Free energy of the spin-½ XY ferromagnet on the triangular lattice at T = 4

The infinite triangular lattice has a site at each integer (x,y). Bonds join sites that differ by (1,0), (0,1) or (1,−1). Each site has Pauli matrices X, Y, Z, and H is the sum of −XᵢXⱼ − YᵢYⱼ over bonds. Bound f = −T ln tr e^(−H/T) per site.

Bounds are rounded outwards (lower ones down, upper ones up). Gaps and their scale Δ come from the printed numbers, and Δ is rounded up.

Cover the lattice with copies of a tile of N sites. The product of their Gibbs states gives Nf ≤ −T ln tr e^(−H_tile/T) + ⟨cut bonds⟩ (Gibbs–Bogoliubov). For a lower bound, put bonds related by H's symmetries in one class, and divide each coupling in the tile by the share of its class that the tiles keep. H is then the mean of that tiling's symmetric images, and as f is concave in H, Nf is at least the scaled tile's free energy.

The tile 1 = (0,−1), 2 = (0,0), repeated by (1,0) and (0,2), has these levels, with Sᶻ = ΣZᵢ/2.
Sᶻ = 0: on ↑↓, ↓↑, [0, −2; −2, 0] gives −2, 2
Sᶻ = ±1: 0
The trace is e^(1/2) + 2 + e^(−1/2) ≈ 4.2553, and the cut bonds average zero, so f ≤ −2.8963. Scaling 1–2 by 6 makes the trace e^(3) + 2 + e^(−3) ≈ 22.135, so f ≥ −6.1944.

The tile 1 = (0,0), 2 = (1,0), 3 = (0,1), repeated by (3,0) and (1,1), has these levels.
Sᶻ = ±1/2: on ↑↑↓, ↑↓↑, ↓↑↑, [0, −2, −2; −2, 0, −2; −2, −2, 0] gives −4, 2 (×2)
Sᶻ = ±3/2: 0
The trace is 2e^(1) + 2 + 4e^(−1/2) ≈ 9.8627, so f ≤ −3.0516. Scaling 1–2, 1–3, 2–3 by 3 makes the trace 2e^(3) + 2 + 4e^(−3/2) ≈ 43.064, so f ≥ −5.0170.

The tile 1 = (0,−1), 2 = (1,−1), 3 = (−1,0), 4 = (0,0), repeated by (2,0) and (0,2), has these levels.
Sᶻ = 0: on ↑↑↓↓, ↑↓↑↓, ↑↓↓↑, ↓↑↑↓, ↓↑↓↑, ↓↓↑↑, [0, 0, −2, −2, −2, 0; 0, 0, −2, −2, 0, −2; −2, −2, 0, 0, −2, −2; −2, −2, 0, 0, −2, −2; −2, 0, −2, −2, 0, 0; 0, −2, −2, −2, 0, 0] gives −1 − √33, −2, 0, 2 (×2), −1 + √33
Sᶻ = ±1: on ↑↑↑↓, ↑↑↓↑, ↑↓↑↑, ↓↑↑↑, [0, −2, −2, −2; −2, 0, 0, −2; −2, 0, 0, −2; −2, −2, −2, 0] gives −1 − √17, 0, 2, −1 + √17
Sᶻ = ±2: 0
The trace is e^(1.6861) + 2e^(1.2808) + e^(1/2) + 5 + 4e^(−1/2) + 2e^(−0.7808) + e^(−1.186) ≈ 22.894, so f ≤ −3.1308. Scaling 1–2, 1–3, 1–4, 2–4, 3–4 by 12/5 makes the trace e^(4.0467) + 2e^(3.0739) + e^(6/5) + 5 + 4e^(−6/5) + 2e^(−1.87) + e^(−2.85) ≈ 110.35, so f ≥ −4.7037.

These are the bounds from the most compact tiles found, with times that leave out that search.
N | bonds kept | f ≥ | f ≤ | time
2 | 1 of 6 | −6.1944 | −2.8963 | <0.01 s
3 | 3 of 9 | −5.0170 | −3.0516 | <0.01 s
4 | 5 of 12 | −4.7037 | −3.1308 | <0.01 s
5 | 7 of 15 | −4.5431 | −3.1774 | 0.01 s
6 | 9 of 18 | −4.4519 | −3.2085 | 0.01 s
7 | 12 of 21 | −4.3120 | −3.2820 | 0.02 s
8 | 14 of 24 | −4.2789 | −3.2919 | 0.03 s
9 | 16 of 27 | −4.2543 | −3.2996 | 0.05 s
10 | 19 of 30 | −4.1892 | −3.3422 | 0.1 s
11 | 21 of 33 | −4.1792 | −3.3439 | 0.5 s
12 | 24 of 36 | −4.1330 | −3.3757 | 2 s

Now order the sites by y, then x. Give each a shield, a few earlier sites, and let h be its bonds to earlier sites. By strong subadditivity, f is at least the mean over sites of ⟨h⟩ − T[S(site and shield) − S(shield)]. Each term alone is at least −T ln λmax(R), where R is e^(−h/T) traced over the site.
(0,0) has the earlier neighbours (−1,0), (1,−1), (0,−1), and R has eigenvalues 2.128 (×4), 2.399 (×2), 2.942 (×2). Its shield then grows by (2,−1), (3,−1), (−2,0).
So −4 ln(2.942) gives f ≥ −4.32. The Markov entropy decomposition instead minimizes that mean over density matrices that agree wherever their images under H's symmetries overlap, with shields grown to k sites. Its gap to the best tiling's f ≤ −3.3757 is given relative to Δ = 1.01, the most that the best lower bound lets f lie below −T ln 2.
k | unknown averages | f ≥ | gap/Δ | time
3 | 11 | −3.9702 | 59% | 0.06 s
4 | 57 | −3.8444 | 46% | 0.1 s
5 | 248 | −3.8099 | 43% | 0.9 s
6 | 823 | −3.7810 | 40% | 11 s

These are some uncertified averages in the density matrices that attain those bounds, with a dash where none of them holds the sites.
average | k = 3 | k = 4 | k = 6
⟨XX⟩ on (0,0), (1,0) | 0.405 | 0.389 | 0.370
⟨XX⟩ on (0,0), (2,−1) | 0.577 | 0.349 | 0.258
⟨XX⟩ on (−1,0), (2,−1) | – | 0.487 | 0.259
⟨XX⟩ on (0,−1), (2,−1) | – | 0.489 | 0.244

For comparison, the high-temperature series −T ln 2 − 3T⁻¹ − 4T⁻² − (1/2)T⁻³ is no bound. It is set beside the bounds on f here.
T | k = 5 ≥ | tiles ≤ | series
16 | −11.295 | −11.223 | −11.294
8 | −5.992 | −5.827 | −5.984
4 | −3.810 | −3.375 | −3.780
2 | −3.387 | −2.539 | −3.949
1 | −3.412 | −2.357 | −8.193